Quantum free energy of a tilted Mexican hat at T = 1/3

With ħ and Boltzmann's constant 1, H = (p_x² + p_y²)/2 + V on the whole plane, and V = −3x² + (1/2)x − 3y² + (x² + y²)². Bound F = −T ln Z, where Z = tr e^(−H/T).

Bounds are rounded outwards (lower ones down, upper ones up), and the gaps between them come from the printed numbers, unless stated otherwise.

Expanded, V = x⁴ + 2x²y² + y⁴ − 3x² − 3y² + (1/2)x.

Take a Gaussian state centred at (−4/5, 0) with covariances [1/5, 0; 0, 11/30] in position and [5/4, 0; 0, 5/7] in momentum. By Wick, ⟨x⁴⟩ ≈ 1.2976, ⟨x²y²⟩ ≈ 0.3080, ⟨y⁴⟩ ≈ 0.40333, ⟨x²⟩ ≈ 0.8400 and ⟨y²⟩ ≈ 0.366667, so ⟨H⟩ ≈ 0.98214 + 1.29760 + 0.61600 + 0.40333 − 2.52000 − 1.10000 − 0.40000 ≈ −0.7209. The covariances' product has eigenvalues (n + ½)² = 1/4, 11/42, and those Bose occupations give the entropy S = Σ[(n + 1)ln(n + 1) − n ln n] ≈ 0.0641. Any state has ⟨H⟩ − TS ≥ F (Gibbs–Bogoliubov), so F ≤ −0.7422.

Oscillator states |n,m⟩ of frequencies 12/5 and 7/5 about (−4/5, 0) have ⟨H⟩ ≈ 0.2604n² + 0.5952nm + 0.7653m² + 2.108n + 0.5344m − 0.7380, whose lowest values are −0.738, 0.562, 1.630, 3.392, 3.525, 4.520. By Peierls's inequality their Boltzmann factors sum to at most Z, so all those with n, m ≤ 17 together give F ≤ −0.7449.

From below, V = (3/7)x² + (3/7)y² + (1/2)x − 144/49 + P with P = (x² + y² − 12/7)² ≥ 0. Dropping P lowers every level, and leaves a harmonic well with floor −7255/2352 at (−7/12, 0) and ω² = 6/7, 6/7. The floor plus Σ T ln(2 sinh(ω/2T)), about −3.0846 + 0.4415 + 0.4415, gives F ≥ −2.2016.

Golden–Thompson, tr e^(A+B) ≤ tr e^A e^B, puts F above its classical value: Z ≤ (T/2π) ∫e^(−V/T). The first factor is 0.053052, and interval arithmetic puts the integral at most 5648, so F ≥ −1.9009.

Jensen's inequality for paths about their centroid (Feynman–Hibbs) smears V with variance 1/(12T) = 1/4 into x⁴ + 2x²y² + y⁴ − x² − y² + (1/2)x − 1. The same formula then bounds Z from below, with an integral of at least 166.417, so F ≤ −0.7260.

Another split, picked for its gap in a larger basis, is V = 3x² + 3y² + (1/2)x − 9 + P with P = (x² + y² − 3)². Now keep P, and let Π project on the harmonic well's states of few quanta. The levels of ΠHΠ bound F from above. Replacing P by the smaller PΠ(ΠPΠ)⁻¹ΠP (Bazley–Fox) bounds it from below, and changes only finitely many harmonic levels, so the rest sum exactly. Gaps are relative to the estimated mean energy above V's minimum, Δ ≈ 1.97.
quanta | states | F ≥ | F ≤ | gap/Δ | time
1 | 3 | −2.492 | 0.105 | 132% | <0.01 s
2 | 6 | −1.310 | −0.833 | 24% | <0.01 s
4 | 15 | −1.059 | −1.028 | 1.6% | <0.01 s
6 | 28 | −1.053 | −1.041 | 0.61% | <0.01 s
8 | 45 | −1.0504 | −1.0489 | 0.076% | 0.01 s
12 | 91 | −1.049965 | −1.049896 | 0.0035% | 0.03 s
16 | 153 | −1.0499520 | −1.0499500 | 0.00010% | 0.08 s
22 | 276 | −1.0499518 | −1.0499516 | 1.0×10⁻⁵% | 0.2 s
With 15 states the first levels lie in [−1.02, −0.99], [−0.17, −0.11], [−0.03, 0.04], [1.16, 1.23], [1.16, 1.23], [2.22, 2.30]. With the first split, 45 states would leave an unrounded gap of 4.6% of Δ. That split's harmonic bound beats the first row's lower bound.

These are the bounds on F over a range of temperatures, with each simple method's parameters chosen anew.
T | harmonic: F ≥ | classical: F ≥ | 276 states | Gaussian: F ≤ | Peierls: F ≤ | Hibbs: F ≤
2/3 | −2.525 | −1.897 | [−1.319, −1.318] | −0.839 | −0.895 | −1.206
1/3 | −2.202 | −1.901 | [−1.050, −1.049] | −0.742 | −0.744 | −0.726
1/6 | −2.151 | −2.146 | [−1.011, −1.010] | −0.739 | −0.738 | −0.295
1/12 | −2.148 | −2.392 | [−1.010, −1.009] | −0.739 | −0.739 | 2.595